Order of two Bloch levels at k = (1, 0) in a centred rectangular lattice with plane group cm

A particle in the infinite continuum has H = −∇² + V, with

V = 5 C₁ − 3 C₂
C₁ = cos x sin y
C₂ = cos 3x cos y

The coordinates are the phases bᵢ·r of the conventional cell's reciprocal basis, so ∇² = ∂x² + 2∂y², with energies in units of ħ²b₁²/2m. Reciprocal vectors G = (h, j) have integer entries with h + j even, and |G|² = h² + 2j².

At Bloch vector k = (1, 0), sector A is even under (x, y) → (−x, y). Sector B is odd under (−x, y). Bound their lowest levels, E_A and E_B, and Δ = E_B − E_A.

Bounds are rounded outwards (lower ones down, upper ones up). Percentages, and bounds on Δ for this V, come from the printed numbers.

Term by term V ≥ −(5×1 + 3×1) = −8, and subdividing the cell proves V ≥ v = −5.84.

Sector A has symmetrized waves of kinetic energy 1, 2, 2, …, of which seven are needed.

function | kinetic energy t | mean square
f₁ = cos x | 1 | 1/2
f₂ = sin y | 2 | 1/2
f₃ = cos 2x cos y | 6 | 1/4
f₄ = cos 2x sin y | 6 | 1/4
f₅ = cos x cos 2y | 9 | 1/4
f₆ = cos 3x sin 2y | 17 | 1/4
f₇ = cos 4x cos y | 18 | 1/4

C₁f₁ = (1/2) f₂ + (1/2) f₄
C₂f₁ = (1/2) f₃ + (1/2) f₇
Vf₁ = 2.5 f₂ − 1.5 f₃ + 2.5 f₄ − 1.5 f₇
C₁f₂ = (1/2) f₁ − (1/2) f₅
C₂f₂ = (1/2) f₆
Vf₂ = 2.5 f₁ − 2.5 f₅ − 1.5 f₆

So f₁ has energy θ = 1, and squared couplings (after normalization) w₂ = 2.5² = 6.25, w₃ = 1.5²/2 = 1.125, w₄ = 2.5²/2 = 3.125 and w₇ = 1.5²/2 = 1.125. Orthogonal to f₁ and f₂, H ≥ t + v ≥ 2 − 5.84 = −3.84. So E = −3.85 is a lower bound if the Schur complement of H − E on f₁ and f₂ is nonnegative. Each other function lowers that by at most the product of its couplings over t + v − E, which leaves 1/2 × [[a, b], [b, c]], with
a = 4.85 − 4.25/4.01 − 1.125/16.01 ≥ 3.719
c = 5.85 − 3.125/7.01 − 1.125/15.01 ≥ 5.329
b = 2.5
As a > 0 and ac ≥ b², E_A ≥ −3.85. From above, f₁ + u f₂ has energy (1 + 5 u + 2 u²)/(1 + u²), and u = −0.82 gives E_A ≤ −1.04.

Sector B starts at t = 1, 6, 6, …, of which nine are needed.

function | t | mean square
g₁ = sin x | 1 | 1/2
g₂ = sin 2x sin y | 6 | 1/4
g₃ = sin 2x cos y | 6 | 1/4
g₄ = sin 3x | 9 | 1/2
g₅ = sin x sin 2y | 9 | 1/4
g₆ = sin x cos 2y | 9 | 1/4
g₇ = sin 3x cos 2y | 17 | 1/4
g₈ = sin 4x cos y | 18 | 1/4
g₉ = sin 5x sin 2y | 33 | 1/4

C₁g₁ = (1/2) g₂
C₂g₁ = −(1/2) g₃ + (1/2) g₈
Vg₁ = 2.5 g₂ + 1.5 g₃ − 1.5 g₈
C₁g₂ = (1/4) g₁ + (1/4) g₄ − (1/4) g₆ − (1/4) g₇
C₂g₂ = −(1/4) g₅ + (1/4) g₉
Vg₂ = 1.25 g₁ + 1.25 g₄ + 0.75 g₅ − 1.25 g₆ − 1.25 g₇ − 0.75 g₉

Here θ = 1, and w₂ = 2.5²/2 = 3.125, w₃ = 1.5²/2 = 1.125 and w₈ = 1.5²/2 = 1.125. Keeping g₁ and g₂, with E = −0.82 below 6 − 5.84:
a = 1.82 − 1.125/0.98 − 1.125/12.98 ≥ 0.585
c = 3.41 − 2.625/3.98 − 0.78125/11.98 − 0.28125/27.98 ≥ 2.675
b = 1.25
As a > 0 and ac ≥ b², E_B ≥ −0.82. From above, g₁ + u g₂ has energy (1 + 2.5 u + 3 u²)/(1 + 0.5 u²), and u = −0.45 gives E_B ≤ 0.44.

So far 0.22 ≤ Δ ≤ 4.29, which already puts A lower. Now let P project on a sector's n functions of least kinetic energy, listed above or not. Ritz's upper bound ignores the rest. Schur's lower bound keeps the couplings to them, but lowers V to −5.84 among them. Aronszajn's lowers W = V + 5.84 ≥ 0 to WP(PWP)⁻¹PW, and also bounds the second level, which Temple's inequality needs.

sector | n | Ritz (upper) | Schur | Aronszajn | Temple | (upper − best lower)/splitting | time
A | 1 | 1.00 | −5.05 | −4.03 | no bound | 285% | 3 ms
A | 3 | −1.04 | −2.41 | −2.09 | −5.12 | 59% | 3 ms
A | 8 | −1.567 | −1.663 | −1.657 | −2.043 | 5.1% | 3 ms
A | 21 | −1.63810 | −1.63904 | −1.63899 | −1.64872 | 0.050% | 4 ms
A | 49 | −1.63889285 | −1.63889326 | −1.63889325 | −1.63890410 | 2.3×10⁻⁵% | 7 ms
B | 1 | 1.00 | −1.56 | −1.14 | no bound | 121% | 3 ms
B | 3 | 0.26 | −0.05 | 0.02 | −0.46 | 14% | 4 ms
B | 8 | 0.186 | 0.103 | 0.107 | −0.036 | 4.5% | 3 ms
B | 19 | 0.12893 | 0.12866 | 0.12867 | 0.12678 | 0.015% | 4 ms
B | 43 | 0.12870181 | 0.12870080 | 0.12870081 | 0.12868556 | 5.7×10⁻⁵% | 6 ms

Hence 1.76759366 ≤ Δ ≤ 1.76759506, and A is lower. Among all the levels at this k (uncertified), E_A is band 1 and E_B is band 2.

First-order perturbation theory gives Δ = 0, missing the splitting. Second order gives 1 − 6.25/1 − 4.25/5 − 1.125/17 ≈ −6.166 for A, which is provably too low, by about 256% of |Δ|. For B it gives 1 − 4.25/5 − 1.125/17 ≈ 0.084, which is provably too low, by about 2.5% of |Δ|.

With λV in place of V, the two unrounded second-order sums predict Δ ≈ 6.25 λ².

λ | predicted | certified Δ
−1 | 6.25 | [1.76, 1.77]
0.25 | 0.391 | [0.293, 0.294]
0.5 | 1.56 | [0.795, 0.796]
1 | 6.25 | [1.76, 1.77]
2 | 25.0 | [3.31, 3.32]
4 | 100 | [5.72, 5.73]